Four electrons on a ring with a barrier

Four electrons (ħ = m = 1) move in the continuum on a ring of circumference 10, with −5 ≤ x ≤ 5, in the potential v(x) = 2χ[−0.5, 0.5], where χ is 1 on its interval and 0 elsewhere. They have the softened Coulomb repulsion w(r) = 0.5/√(r² + 1) along the chord r = (10/π)|sin(πΔx/10)|. E is the lowest singlet without flux. What does a flux Φ of half a quantum do?

Bounds, including those on w and one-electron levels, are rounded outwards (lower ones down, upper ones up). Tabulated gaps come from the printed numbers.

The lowest one-electron levels are:
Φ | orbital | free wavenumber | energy to first order in v | certified at least
0 | 1 | 0 | 0 + 0.200 | 0.046
0 | 2, 3 | ±(1/5)π | 0.197 + 0.200 ± 0.187 | 0.207, 0.413
0 | 4, 5 | ±(2/5)π | 0.790 + 0.200 ± 0.151 | 0.826, 1.126
½ | 1, 2 | ±(1/10)π | 0.049 + 0.200 ± 0.197 | 0.051, 0.184
½ | 3, 4 | ±(3/10)π | 0.444 + 0.200 ± 0.172 | 0.465, 0.728
Dropping w gives E ≥ 2 × 0.046 + 2 × 0.207 = 0.506, and w ≥ w(10/π) ≥ 0.149 for each of six pairs raises that to 1.400.

A preliminary trial state gives E ≤ 1.9. Bazley's inequality w ≥ P[P(w + c)⁻¹P]⁻¹P − c holds for any projection P and shift c > 0. If P keeps the orbital products with energy under the cutoff 1.9 + 6c, all others stay at or above 1.9, and a finite matrix gives the bound. Projected singly, the pairs in the orbitals (1,1,2,2), even or odd under exchange, would trade means for harmonic means:
pair | number | ⟨w⟩ | 1/⟨1/(w + 0.1)⟩ − 0.1
(1,1) even | 1 | 0.282 | 0.251
(1,2) odd | 3 | 0.253 − 0.070 ≈ 0.183 | 0.177
(1,2) even | 1 | 0.253 + 0.070 ≈ 0.323 | 0.293
(2,2) even | 1 | 0.266 | 0.230
First order is about 0.506 + 0.282 + 3 × 0.183 + 0.323 + 0.266 ≈ 1.926. The cutoff 2.5 keeps 39 singlets and gives 1.890. The best trial state's main configurations in the first eight orbitals have these uncertified weights.
orbitals | energy | in that matrix's lowest state | in the best trial state
(1,1,2,2) | 2 × 0.046 + 2 × 0.207 = 0.506 | 0.9590 | 0.9573
(1,2,2,3) | 0.046 + 2 × 0.207 + 0.413 = 0.873 | 0.0207 | 0.0206
(1,1,2,4) | 2 × 0.046 + 0.207 + 0.826 = 1.125 | 0.0065 | 0.0065
(1,1,3,3) | 2 × 0.046 + 2 × 0.413 = 0.918 | 0.0059 | 0.0063
(1,2,3,4) | 0.046 + 0.207 + 0.413 + 0.826 = 1.492 | 0.0032 | 0.0035
(2,2,3,3) | 2 × 0.207 + 2 × 0.413 = 1.240 | 0.0027 | 0.0029
(1,1,4,4) | 2 × 0.046 + 2 × 0.826 = 1.744 | 0.0005 | 0.0006
all others | – | 0.0015 | 0.0023

Rayleigh–Ritz gives upper bounds, and gaps are relative to w's effect, 1.39.
c | cutoff | states | lower | upper | gap | time
0.1 | 2.5 | 39 | 1.890 | 1.901 | 0.79% | 40 ms
0.3 | 3.7 | 96 | 1.8966 | 1.8989 | 0.17% | 50 ms
0.7 | 6.1 | 306 | 1.89826 | 1.89859 | 0.024% | 0.098 s
1.5 | 10.9 | 1079 | 1.898504 | 1.898546 | 0.0030% | 0.65 s
At the fixed cutoff 6.1, c = 0.035 gives 1.89769, c = 0.35 gives 1.89811, c = 0.7 gives 1.89826 and c = 0.77 gives only the omitted states' 6.1 − 6 × 0.77 = 1.48. Altogether 1.898504 ≤ E ≤ 1.898546. Even without w, the enclosures of the orbital energies would leave a gap of 1.3×10⁻⁵.

The same method encloses the other states.
state | bound without w | main orbitals and weight | lower | upper | minus E
lowest triplet at Φ = 0 | 0.712 | (1,1,2,3), 97% | 2.063348 | 2.063406 | [0.164802, 0.164902]
lowest quintet at Φ = 0 | 1.492 | (1,2,3,4), over 99% | 2.719101 | 2.719149 | [0.820555, 0.820645]
lowest singlet at Φ = ½ | 0.470 | (1,1,2,2), 96% | 1.858089 | 1.858140 | [−0.040457, −0.040364]
lowest triplet at Φ = ½ | 0.751 | (1,1,2,3), 97% | 2.107893 | 2.107941 | [0.209347, 0.209437]
lowest quintet at Φ = ½ | 1.428 | (1,2,3,4), over 99% | 2.657150 | 2.657209 | [0.758604, 0.758705]
The flux lowers the ground state by between 0.040364 and 0.040457. The ground state is a singlet at both fluxes.

Other repulsions give:
w | ground state at Φ = 0 | at Φ = ½ | shift
0.05/√(r² + 1) | singlet [0.64858, 0.64861] | singlet [0.61395, 0.61399] | [−0.03466, −0.03459]
0.125/√(r² + 1) | singlet [0.86001, 0.86006] | singlet [0.82424, 0.82429] | [−0.03582, −0.03572]
0.25/√(r² + 1) | singlet [1.20936, 1.20944] | singlet [1.17186, 1.17194] | [−0.03758, −0.03742]
0.75/√(r² + 1) | singlet [2.57699, 2.57720] | singlet [2.53423, 2.53442] | [−0.04297, −0.04257]